Is there a complete gap above band 4 of a square lattice with plane group p4gm?

An atom in the infinite continuum has H = −∇² + V with

V = −8 (sin 4x sin y − sin x sin 4y).

Lengths are in units of a/2π and energies of (2πħ/a)²/2m, for a square of side a. Reciprocal vectors G = (h, j) have integer entries, and |G|² = h² + j². Bound Δ = min E₅(k) − max E₄(k), over the whole Brillouin zone of the primitive cell.

Bounds are rounded outwards (lower ones down, upper ones up), and squared distances are rounded up. Percentages and bounds on Δ come from the printed numbers, unless marked “before rounding” or “by slope”.

Term by term V ≥ −(8×2) = −16, and subdividing the cell proves V ≥ v = −14.9.

Symmetry and time reversal leave 1/8 of the zone, a triangle with corners Γ = (0, 0), X = (1/2, 0) and M = (1/2, 1/2), where |k|² ≤ 1/2. Plane waves up to a cutoff give upper bounds. On the rest H(k) ≥ d(G) = (|G| − |k|max)² − 14.9. If every d exceeds −0.4, subtracting Σ V|G⟩⟨G|V/(d + 0.4) over them (Schur) gives a lower matrix, whose levels below −0.4 are lower bounds at every k. Where a coarse search puts the edges, the two matrices give:

G² up to | waves | least d | E₄ at Γ | E₅ at Γ
2 | 9 | (√4 − 0.707)² − 14.9 ≈ −13.2 | ≤ 1.001, no lower bound | ≤ 1.001, no lower bound
5 | 21 | (√8 − 0.707)² − 14.9 ≈ −10.4 | ≤ 1.001, no lower bound | ≤ 1.001, no lower bound
13 | 45 | (√16 − 0.707)² − 14.9 ≈ −4.1 | ≤ 0.001, no lower bound | ≤ 0.090, no lower bound
29 | 97 | (√32 − 0.707)² − 14.9 ≈ 9.6 | [−2.050, −1.435] | [−0.768, −0.654]
53 | 177 | (√58 − 0.707)² − 14.9 ≈ 32.8 | [−1.664, −1.634] | [−0.705, −0.688]
90 | 293 | (√97 − 0.707)² − 14.9 ≈ 68.7 | [−1.65276, −1.65219] | [−0.69826, −0.69811]

With 293 waves, the symmetry points and corners show that Δ ≤ −0.698 + 1.653 = 0.955:

k | levels for V = 0 | lower bands, roughly | E₄ | E₅
Γ | 0, 1 (×4) | −2.13, −1.82, −1.82 | [−1.653, −1.652] | [−0.699, −0.698]
X | 1/4 (×2), 5/4 (×4) | −2.00, −2.00, −1.74 | [−1.740, −1.738] | [−0.535, −0.534]
M | 1/2 (×4), 5/2 (×8) | −1.89, −1.89, −1.88 | [−1.881, −1.879] | [−0.483, −0.481]

In between, use that H(k) − |k|² is affine in k. Cut the domain into six cells and freeze the four lowest states of each centre. Their top Ritz value is at least E₄ and convex in k, so the corners prove E₄ ≤ −1.638:

corners | top Ritz value there
Γ, (1/8, 0), (1/8, 1/8) | −1.638, −1.653, −1.651
(1/8, 0), (1/4, 0), (1/8, 1/8) | −1.653, −1.664, −1.652
(1/8, 1/8), (1/4, 0), (1/4, 1/4) | −1.655, −1.650, −1.682
(1/4, 0), X, (1/4, 1/4) | −1.656, −1.693, −1.661
(1/4, 1/4), X, (1/2, 1/4) | −1.672, −1.678, −1.765
(1/4, 1/4), (1/2, 1/4), M | −1.664, −1.769, −1.842

For E₅, cut the domain afresh, and in each cell add to the lower matrix a large multiple of the projector on the centre's four lowest states. That has rank four, so the least eigenvalue μ is still at most E₅. For any point c, μ − |k − c|² is concave in k, so its least value at the corners bounds the whole cell. With rounded entries this gives E₅ ≥ −0.703:

corners | μ there | c | squared distance to c | least difference
Γ, (1/8, 0), (1/16, 1/16) | −0.702, −0.687, −0.692 | Γ | 0, 0.016, 0.008 | −0.703
(1/16, 1/16), (1/8, 0), (1/8, 1/8) | −0.692, −0.687, −0.672 | (0.07, 0.05) | 0.001, 0.006, 0.009 | −0.693
(1/8, 0), (1/4, 0), (1/8, 1/8) | −0.686, −0.651, −0.675 | (0.12, 0.02) | 0.001, 0.018, 0.012 | −0.687
(1/8, 1/8), (1/4, 0), (1/4, 1/4) | −0.673, −0.661, −0.604 | (0.16, 0.09) | 0.003, 0.017, 0.034 | −0.678
(1/4, 0), X, (1/4, 1/4) | −0.654, −0.552, −0.618 | (0.25, 0.05) | 0.003, 0.065, 0.040 | −0.658
(1/4, 1/4), X, M | −0.605, −0.599, −0.514 | (0.4, 0.17) | 0.029, 0.039, 0.119 | −0.638

Conversely, E₄ ≥ −1.65276 at Γ and E₅ ≤ −0.69811 there too, so Δ ≤ 0.95465. The slack is the distance to that, as a share of its size. Now bisect the worst cell repeatedly, each half keeping its parent's bound if that is better. Here the corner values and distances aren't rounded. For comparison, the last column uses only that √(E + 14.9) has slope at most 1 in k, with at least as many cells.

cells | max E₄ ≤ | min E₅ ≥ | Δ ≥ | slack | time | Δ ≥, by slope
1 + 1 | −1.447 | −0.817 | 0.630 | 34% | 52 ms | −4.403
6 + 6 | −1.638 | −0.702 | 0.936 | 2.0% | 0.3 s | −1.583
24 + 24 | −1.65214 | −0.69826 | 0.95388 | 0.081% | 1.8 s | −0.235

So 0.95388 ≤ Δ ≤ 0.95465, and the gap is complete. Before rounding, the cutoff's uncertainty in the two levels behind the upper bound makes up 93% of this interval. Discarding the cells whose bounds rule them out puts the maximum within 0.26 of Γ and the minimum within 0.023 of Γ, up to symmetry.

The same proof at other depths gives:

V scaled by | max E₄ | min E₅ | Δ
0.25 | [1.237, 1.238] | [0.897, 0.898] | [−0.341, −0.339]
0.5 | [0.735, 0.737] | [0.585, 0.586] | [−0.152, −0.149]
0.75 | [−0.218, −0.216] | [0.053, 0.054] | [0.269, 0.272]
1 | [−1.65276, −1.65214] | [−0.69826, −0.69811] | [0.95388, 0.95465]

The gap opens between 0.5 and 0.75 times this depth.